Model of an ion on sidebands of two modes: bounds on ⟨b†b⟩

A doublet (σz = ±1, σ₊ = σ₋† = |↑⟩⟨↓|) couples to untruncated oscillators a and b. In units of a's quantum,
H = a†a + 1.25b†b + 1.5σz + 0.3(a²σ₊ + a†²σ₋) + 0.2(b†σ₊ + bσ₋).
Enclose ⟨b†b⟩ in the lowest of the states that H connects to |0,0,↓⟩ (no quanta in a, none in b).

Bounds are rounded outwards (lower ones down, upper ones up), and pivots are rounded down. Widths come from the printed numbers.

a²σ₊ annihilates |0,0,↓⟩, and b†σ₊ and a†²σ₋ alternately generate |0,0,↓⟩, |0,1,↑⟩, |2,1,↓⟩, |2,2,↑⟩, |4,2,↓⟩, …. In this chain d(n) = ⟨n|H|n⟩ and β(n) = ⟨n−1|H|n⟩², counting sites from 0.
|2j,j,↓⟩: d(2j) = 2j + 1.25j − 1.5 = 3.25j − 1.5, β(2j) = 0.09(2j)(2j−1).
|2j,j+1,↑⟩: d(2j+1) = 2j + 1.25(j+1) + 1.5 = 3.25j + 2.75, β(2j+1) = 0.04(j+1).
Thus d = −1.5, 2.75, 1.75, 6, 5, 9.25, 8.25, 12.5, … and β = 0, 0.04, 0.18, 0.08, 1.08, 0.12, 2.7, 0.16, ….

The lowest state is a trial state for H + εb†b, whose lowest level therefore obeys E(ε) ≤ E(0) + ε⟨b†b⟩. So E(0) is needed from above, and E(±ε) from below. The state ψ = (100, −5, 1) has Σψ² = 10026 and Σdψ² = −15000 + 68.75 + 1.75 = −14929.5, and the links subtract 2(500√0.04 + 5√0.18) ≥ 204.2, so ⟨H⟩ ≤ (−14929.5 − 204.2)/10026 ≤ −1.5094. Its own value of b†b, (25 + 1)/10026 ≈ 0.00259, is no bound.

For ε = 0.05, d(2j) = 3.3j − 1.5 and d(2j+1) = 3.3j + 2.8. For any weight q > 0, a link can lower the energy by at most qψ(n)² + (β/q)ψ(n−1)², by a completed square. So H ≥ diag R, with R(n) = d(n) − q(n) − β(n+1)/q(n+1) and q(0) = 0. The weights q(2j) = 1.5(2j) and q(2j+1) = 2.5(j+1) give
R(2j) = 3.3j − 1.5 − 1.5(2j) − 0.016 = 0.3j − 1.516,
R(2j+1) = 3.3j + 2.8 − 2.5(j+1) − 0.06(2j+1) = 0.68j + 0.24.
Beyond site 3, R(n) ≥ R(4) = −0.916 ≥ x = −1.5096, so there the pivots of H − x, eliminated inwards by p(n) = d(n) − x − β(n+1)/p(n+1), are at least q(n). From q(4) = 6, rounding down:
p(3): 7.6096 − 1.08/6 → 7.4296
p(2): 3.3096 − 0.08/7.4296 → 3.2988
p(1): 4.3096 − 0.18/3.2988 → 4.255
p(0): 0.0096 − 0.04/4.255 → 0.0001
All are positive, so E(0.05) ≥ −1.5096.

For ε = −0.05, d(2j) = 3.2j − 1.5 and d(2j+1) = 3.2j + 2.7. The same q gives R(2j) = 0.2j − 1.516 and R(2j+1) = 0.58j + 0.14. Beyond site 3, R(n) ≥ R(4) = −1.116 ≥ x = −1.5098, and from q(4) = 6:
p(3): 7.4098 − 1.08/6 → 7.2298
p(2): 3.2098 − 0.08/7.2298 → 3.1987
p(1): 4.2098 − 0.18/3.1987 → 4.1535
p(0): 0.0098 − 0.04/4.1535 → 0.0001
So E(−0.05) ≥ −1.5098.

Hence ⟨b†b⟩ ≥ (−1.5096 + 1.5094)/0.05 = −0.004 (which is trivial) and ⟨b†b⟩ ≤ (−1.5094 + 1.5098)/0.05 = 0.008. With more digits in the energies, and ⟨b†b⟩ ≈ 0.00230 as the scale:
last site kept | ε | lower | upper | width/⟨b†b⟩
1 | ±0.1 | 0.0008 | 0.0037 | 1.3
1 | ±0.01 | −0.012 | 0.016 | 12
1 | ±0.001 | −0.14 | 0.14 | 122
3 | ±0.1 | 0.00224 | 0.00236 | 0.052
3 | ±0.01 | 0.002289 | 0.002304 | 0.0065
3 | ±0.001 | 0.002285 | 0.002308 | 0.010
5 | ±0.1 | 0.00224 | 0.00236 | 0.052
5 | ±0.01 | 0.002290 | 0.002303 | 0.0057
5 | ±0.001 | 0.0022959 | 0.0022972 | 5.7e-4

The curvature −E″(0) ≈ 0.0011 adds about 0.0011|ε| to the width at small ε, while errors in the energies are divided by |ε|. From the row with last site 5 and ε = ±0.001, 0.0022959 ≤ ⟨b†b⟩ ≤ 0.0022972.